Is there a gap in a qubit chain with the moves 001 ↔ 010 and 011 ↔ 101 ↔ 110?

Each site of an infinite chain has the states |0⟩, |1⟩, and H = Σhᵢ, where hᵢ acts on 3 consecutive sites as P₁ + P₂, with orthogonal projectors on
P₁: 2|001⟩ − 3|010⟩
P₂: 2|011⟩ − |101⟩ + |110⟩
Bound Δ, the infimum of the positive spectrum over all finite defects and domain walls between zero-energy states.

All bounds are rounded outwards (lower ones down, upper ones up). The percentage width comes from the printed bounds, as does the percentage after “at least”, which is rounded down.

The moves conserve the count N(1). Up to period 3, the repeating patterns on which no term acts are 0 and 1.

Upper bounds. H maps a finite defect in such patterns only to other shapes and positions of it, and any positive level among these is at least Δ (z is the Bloch phase per step, tried at ±1). A search of hundreds of defects for low levels gave these examples:
- …111 0 111… only hops, in steps of 1. On it 6H = 6 − 3z − 3z⁻¹ + 2z² + 2z⁻². At z = 1 this is 2/3.
- …000 1 000… only hops, in steps of 1. On it 13H = 13 − 6z − 6z⁻¹. At z = 1 this is 1/13.
- …111 01101011 000… reaches more than 1000 shapes. Keeping 3, 10, 40, 200, 1000 of them, always adding the narrowest neighbour (widths up to 8, 8, 8, 9, 11), and minimizing ⟨H²⟩/⟨H⟩, which ignores zero modes, gives Δ ≤ 1.95, 0.242, 0.118, 0.0439, 0.0201.

On 4 sites, h₁+h₂ splits the strings on which it acts into connected classes:
0001 0010 0100: [[4,−6,0], [−6,13,−6], [0,−6,9]]/13, eigenvalues 0, 7/13, 19/13
0011 0101 0110 1001 1010 1100: [[76,−62,26,0,0,0], [−62,67,−13,0,0,0], [26,−13,65,0,−26,26], [0,0,0,24,−36,0], [0,0,−26,−36,67,−13], [0,0,26,0,−13,13]]/78, characteristic polynomial x²(6084x⁴ − 24336x³ + 31304x² − 13936x + 1325), eigenvalues 0 (×2), 0.129, 0.691, 1.31, 1.87
0111 1011 1101 1110: [[4,−2,2,0], [−2,5,−3,2], [2,−3,2,−1], [0,2,−1,1]]/6, eigenvalues 0 (×2), 1/2, 3/2

On 5 sites, h₁+h₂+h₃ has these classes:
00001 00010 00100 01000: [[4,−6,0,0], [−6,13,−6,0], [0,−6,13,−6], [0,0,−6,9]]/13, characteristic polynomial x(x − 1)(169x² − 338x + 97), eigenvalues 0, (13 − 6√2)/13, 1, (13 + 6√2)/13
the 10 strings connected to 00011: eigenvalues 0, 0.00909, 0.126, 0.280, 0.472, …
the 10 strings connected to 00111: eigenvalues 0, 0.0168, 0.129, 0.315, 0.552, …
01111 10111 11011 11101 11110: [[4,−2,2,0,0], [−2,5,−3,2,0], [2,−3,6,−3,2], [0,2,−3,2,−1], [0,0,2,−1,1]]/6, characteristic polynomial x²(3x − 2)(6x² − 14x + 5), eigenvalues 0 (×2), (7 − √19)/6, 2/3, (7 + √19)/6

Lower bounds. Let εₘ be the least nonzero level of m consecutive terms with open ends. Terms more than 2 apart commute, so their products are ≥ 0, and ‖h‖ ≤ 1. Squaring the block and adding its translates, as Knabe did, then gives Δ ≥ (mεₘ − 2²)/(m − 2), which no length below makes positive. More flexibly, a semidefinite program makes Σᵢⱼhᵢhⱼ/(m − |i − j|) − γΣhᵢ/m + Y⊗1 − 1⊗Y ≥ 0 on the block, where Y acts on the excited states of m − 1 terms, within each class of strings that they connect. Over all translates Y cancels and only distant products are missing, so H² ≥ γH and Δ ≥ γ.
m | largest matrix | εₘ ≥ | in the class of | unknowns in Y | γ | seconds
3 | 10 | 0.00909 | 00011 | 16 | fails (≈ −0.95) | 0.02
4 | 20 | 0.00479 | 000111 | 102 | fails (≈ −0.15) | 0.04
5 | 35 | 0.00556 | 0001111 | 440 | fails (≈ −0.016) | 0.1
6 | 70 | 0.00569 | 00011111 | 1710 | 0.00241 | 2
7 | 126 | 0.00571 | 000111111 | 6475 | 0.00845 | 46
8 | 252 | 0.00574 | 0001111111 | – | not run | 0.2

What mattered at m = 6. Each version of that inequality is limited by a worst block state (uncertified), whose products at distance 0, 1, … add up to about the best γ, in units of its energy. With Y = 0 it has 1, 4, 14, 47, 13, 21% of its energy on successive terms, whereas Y forces equal shares.
version | % of its energy in the leading parts of h | products by distance | γ
Y = 0 | P₁: 72, P₂: 28 | 1.000, −0.365, −1.016, 0.056, 0.020, 0.002 | none
no products beyond distance 2 | P₁: 73, P₂: 27 | 1.000, −0.502, −0.675 | none
full | P₁: 58, P₂: 42 | 1.0000, −0.7503, −0.3124, 0.0525, 0.0121, 0.0005 | 0.00241

So 0.00845 ≤ Δ ≤ 0.0201, a width of 58% of the upper bound. The level ε₈ ≤ 0.00575, with <1, <1, 1, 5, 22, 36, 25, 11% of its energy on successive terms, lies at least 31% below Δ: the ends put it inside the bulk gap.